Making a bootstrap see the offset charge of three capacitively coupled Josephson junctions

Superconducting islands 1, 2 and 3 and the ground, 0, are joined by the junctions 1–0, 1–2 and 2–3. A junction of the default area, 1, has capacitance C and Josephson energy 0.5, in units of e²/2C. A further capacitance C joins each of 1–0, 2–0 and 3–0. H = 4(n − g)ᵀc⁻¹(n − g) + V, where c is the capacitance matrix in units of C, nⱼ = −i ∂/∂φⱼ counts Cooper pairs, with no cut-off, the offset charges are g = (0.3, 0.5, 0), and
  V = −0.5 cos φ₁ − 0.5 cos(φ₁ − φ₂) − 0.5 cos(φ₂ − φ₃).
Bound the ground energy E₀.

Bounds, including those on the charging energy, ε and the shift, are rounded outwards (lower ones down, upper ones up). Gaps and percentages come from the printed numbers.

Here c = [3, −1, 0; −1, 3, −1; 0, −1, 2], so the charging energy at g = 0 is (20n₁² + 16n₁n₂ + 8n₁n₃ + 24n₂² + 24n₂n₃ + 32n₃²)/13. With the offsets it is (100n₁² + 80n₁n₂ + 40n₁n₃ + 120n₂² + 120n₂n₃ + 160n₃² − 100n₁ − 144n₂ − 72n₃ + 51)/65. With uⱼ = exp(iφⱼ), n − g has the same commutators as n, so squares alone can't prove more than the ground energy at g = 0. But charges are integers, which makes each of these products P nonnegative:
  n₁(n₁ − 1), n₂(n₂ − 1), n₃(n₃ − 1), (n₁ + n₂)(n₁ + n₂ − 1), (n₁ + n₃)(n₁ + n₃ − 1), (n₂ + n₃)(n₂ + n₃ − 1), (n₁ − n₃)(n₁ − n₃ − 1), (n₁ − n₂)(n₁ − n₂ + 1), (n₂ − n₃)(n₂ − n₃ − 1), (n₁ + n₂ + n₃)(n₁ + n₂ + n₃ − 1)

Subtracting
  0.1n₁(n₁ − 1) + 0.4n₂(n₂ − 1) + 0.8(n₂ + n₃)(n₂ + n₃ − 1)
leaves the charging energy (187n₁² + 160n₁n₂ + 80n₁n₃ + 84n₂² + 32n₂n₃ + 216n₃² − 187n₁ − 132n₂ − 40n₃ + 102)/130, which is at least 0.3205 for all real n. Its offset can only raise the energy, so E₀ ≥ 0.3205 + min ε, where ε is the local energy of any exp F under (187n₁² + 160n₁n₂ + 80n₁n₃ + 84n₂² + 32n₂n₃ + 216n₃²)/130 + V. Take
  F = 0.24 cos φ₁ + 0.34 cos(φ₁ − φ₂) + 0.21 cos(φ₂ − φ₃)
  ∂₁F = −0.24 sin φ₁ − 0.34 sin(φ₁ − φ₂)
  ∂₂F = 0.34 sin(φ₁ − φ₂) − 0.21 sin(φ₂ − φ₃)
  ∂₃F = 0.21 sin(φ₂ − φ₃)
  ε = (−88554 − 100600 cos φ₁ − 43656 cos φ₂ + 26928 cos 2φ₁ − 9996 cos(φ₁ − φ₃) − 136300 cos(φ₁ − φ₂) − 43600 cos(φ₂ − φ₃) + 43656 cos(2φ₁ − φ₂) + 10080 cos(φ₁ + φ₂ − φ₃) − 10080 cos(φ₁ − φ₂ + φ₃) + 32079 cos(2φ₁ − 2φ₂) + 9996 cos(φ₁ − 2φ₂ + φ₃) + 29547 cos(2φ₂ − 2φ₃))/650000
A sum of squares proves ε ≥ −0.53, so E₀ ≥ −0.2095. On the charge states (−1, 1, 0), (0, 0, 0), (0, 0, 1), (0, 1, 0), (1, 0, 0), (1, 1, 0),
  H = [147/65, −0.25, 0, −0.25, 0, 0; −0.25, 51/65, 0, 0, −0.25, 0; 0, 0, 139/65, −0.25, 0, 0; −0.25, 0, −0.25, 27/65, −0.25, −0.25; 0, −0.25, 0, −0.25, 51/65, 0; 0, 0, 0, −0.25, 0, 107/65],
and the vector (0.15, 0.28, 0.13, 1, 0.52, 0.17) gives E₀ ≤ 0.173.

Level L imposes ⟨O†O⟩ ≥ 0 on products of up to L of V's exponentials, or up to L − 1 and one charge, and ⟨O†PO⟩ ≥ 0 on products of up to L − 1. The duals are checked exactly. The gap is the distance to the best upper bound, relative to the shift E₀(g) − E₀(0) ≈ 0.304.

L | free moments | lower bound without P | with P | gap | seconds
1 | 30 | −0.34 | −0.14 | 0.85 | 0.05
2 | 238 | −0.1894 | 0.1031 | 0.049 | 3

A trial state with all |nⱼ| ≤ 9 gives E₀ ≤ 0.118. At g = 0, the last bound without P and a similar trial state put E₀(0) in [−0.1894, −0.1861], so the shift lies in [0.2892, 0.3074]. At level 2 the heaviest term with P is about 0.51 O†PO, with P = n₁(n₁ − 1) and O ≈ 1 − 0.1u₁ − 0.1u₁⁻¹ − 0.1u₁u₂⁻¹ − 0.1u₁⁻¹u₂, rounded to tenths and without any smaller terms.

kept at level 2 (selected cases) | lower bound | part of the full gain
no P | −0.1894 | 0%
only ⟨P⟩ ≥ 0 | 0.0277 | 74.2%
only single islands' P | 0.0390 | 78.1%
only P = n₁(n₁ − 1) | −0.1074 | 28.0%
only P = n₂(n₂ − 1) | 0.0021 | 65.5%
only P = n₃(n₃ − 1) | −0.1894 | 0%
only P = (n₁ + n₂)(n₁ + n₂ − 1) | −0.1588 | 10.5%
only P = (n₁ + n₃)(n₁ + n₃ − 1) | −0.1387 | 17.3%
only P = (n₂ + n₃)(n₂ + n₃ − 1) | 0.0355 | 76.9%
only P = (n₁ + n₂ + n₃)(n₁ + n₂ + n₃ − 1) | −0.1567 | 11.2%
everything | 0.1031 | 100%

The last optimum without P has ⟨n⟩ = g, and its least ⟨P⟩ is ⟨(n₂ + n₃)(n₂ + n₃ − 1)⟩ = −0.22, which no integer charge allows.

As the first offset varies:

g₁ | E₀, from level 2 and a trial state
0 | [0.126, 0.145]
0.1 | [0.118, 0.137]
0.2 | [0.108, 0.125]
0.4 | [0.104, 0.118]